Grand potential of free fermions on a three-dimensional net with coordination 5, 6 and 7 at T = 1

The infinite net has sites A, B and C in each cell (r₁,r₂,r₃). The bonds are A–A(0,0,1), A–B, A–B(0,−1,0), A–C, A–C(0,−1,0), B–B(0,0,1), B–C(−1,0,0), C–C(0,1,0), C–C(0,0,1) and their translates, where a bare letter means cell 0. Spinless fermions hop with the one-particle matrix h, whose elements are −1 on every bond, with site energies 2 measured from the chemical potential. With Boltzmann's constant 1, bound W = 1 − T ln 2 − Ω, where Ω is the grand potential per site.

Bounds are rounded outwards (lower ones down, upper ones up), and the gaps between them come from the printed numbers. The factor by which the site weights grow is rounded up to a multiple of 1/2.

Over h's eigenvalues ε, Ω = ⟨ε⟩/2 − T⟨ln 2cosh(ε/2T)⟩. So W is the mean of g(x) = ln cosh((1/2)√x) over the spectrum of x = h². As a sum of T ln(1 + x/ν²) over Matsubara frequencies ν, g has derivatives of alternating sign. The absolute entries of h map the site weights (4, 3, 5) to (32, 25, 41), at most 17/2 times as much, so x ≤ 289/4.

Summing the squares in a row of hᵏ gives the diagonal of h²ᵏ.
At A, h²: 2² + 6×1² = 10; h⁴: 10² + 4×4² + 2×3² + 10×2² + 8×1² = 230; h⁶: 42² + 2×27² + 2×25² + 2×21² + 4×12² + 2×10² + 4×9² + 6×6² + 4×5² + 22×3² + 4×2² + 14×1² = 6998.
At B, h²: 2² + 5×1² = 9; h⁴: 9² + 5×4² + 7×2² + 10×1² = 199; h⁶: 38² + 3×25² + 2×24² + 6×12² + 10² + 4×6² + 4×5² + 4×4² + 22×3² + 4×2² + 12×1² = 5969.
At C, h²: 2² + 7×1² = 11; h⁴: 11² + 3×4² + 4×3² + 11×2² + 12×1² = 261; h⁶: 46² + 2×30² + 25² + 4×21² + 2×12² + 10² + 8×9² + 4×6² + 2×5² + 6×4² + 32×3² + 2×2² + 16×1² = 7943.

For k = 0, 1, …, the moments mₖ = ⟨xᵏ⟩ begin 1, 10, 230, 6970, 716786/3, 8721460, 330419310, 38513112920/3. The means of (289/4 − x)xᵏ begin 249/4, 985/2, 19295/2, 1587923/6, 51246817/6, 299706175.

A Gauss, Radau or Lobatto rule replaces the spectrum by a few weighted nodes with the same moments up to order K, fixing none, one or both ends of x's range as nodes. The others are the roots of a polynomial that is orthogonal under the weight which vanishes at those ends. The rule integrates a Hermite interpolant of g, whose remainder has one sign, so rules with a node at 0 give lower bounds and the others upper bounds.
K = 1: Lobatto gives (249/289) g(0) + (40/289) g(289/4), so W ≥ 0.492.
   Gauss gives g(10), so W ≤ 0.930.
K = 2: Radau gives (13/23) g(0) + (10/23) g(23), so W ≥ 0.744.
   Radau gives 0.9675 g(1970/249) + 0.03246 g(289/4) ≈ 0.7465 + 0.1155, so W ≤ 0.862.
K = 3: Lobatto gives 0.5136 g(0) + 0.4774 g(3859/197) + 0.008966 g(289/4) ≈ 0 + 0.731 + 0.032, so W ≥ 0.763.
   Gauss, from the roots of 13x² − 467x + 1680, gives 0.7863 g(4.055) + 0.21374 g(31.868) ≈ 0.3452 + 0.4559, so W ≤ 0.802.
K = 4: Radau, from the roots of 315x² − 14741x + 119488, gives 0.37266 g(0) + 0.4941 g(10.43) + 0.13327 g(36.37) ≈ 0 + 0.4746 + 0.3098, so W ≥ 0.784.
   Radau, from the roots of x² − 32.747x + 104.10, gives 0.7526 g(3.568) + 0.24514 g(29.179) + 0.002242 g(289/4) ≈ 0.2951 + 0.4933 + 0.0080, so W ≤ 0.797.
K = 5: Lobatto, from the roots of x² − 44.36172x + 331.6261, gives 0.3524 g(0) + 0.49687 g(9.5174) + 0.150261 g(34.8444) + 0.0004900 g(289/4) ≈ 0 + 0.44424 + 0.33975 + 0.00174, so W ≥ 0.7857.
   Gauss, from the roots of 5343360x³ − 303950085x² + 3963055451x − 6965254160, gives 0.597618 g(2.07604) + 0.303386 g(16.3100) + 0.098996 g(38.498) ≈ 0.14328 + 0.40763 + 0.23870, so W ≤ 0.7897.

Gaps are relative to the last row's midpoint, W ≈ 0.788, and some odd K are skipped.
K | W ≥ | W ≤ | gap/W
6 | 0.7875 | 0.7891 | 0.20%
7 | 0.78775 | 0.78828 | 0.067%
8 | 0.78799 | 0.78820 | 0.027%
10 | 0.788061 | 0.788090 | 0.0037%
12 | 0.7880703 | 0.7880745 | 0.00053%
14 | 0.78807164 | 0.78807226 | 7.9×10⁻⁵%
These rules and 14 exact moments took 0.4 s. The high-temperature series begins 5/4 − 115/96 + 697/288 − 870383/138240 ≈ −3.824, with growing terms from the second on. Over a range of T, K = 8 gives:
T | W ≥ | W ≤
4 | 0.295820 | 0.295821
2 | 0.522154 | 0.522156
1 | 0.78799 | 0.78820
1/2 | 1.0033 | 1.0092
1/4 | 1.130 | 1.158

The derivatives of ½√x tanh(√x/2T) and of √x alternate too. At K = 14, the first gives the energy −0.1545072 ≤ ⟨H − μN⟩ ≤ −0.1544993 per site, hence for the entropy s = (⟨H − μN⟩ − Ω)/T, 0.3267116 ≤ s ≤ 0.3267202. The second gives −0.313 ≤ Ω ≤ −0.285 at T = 0.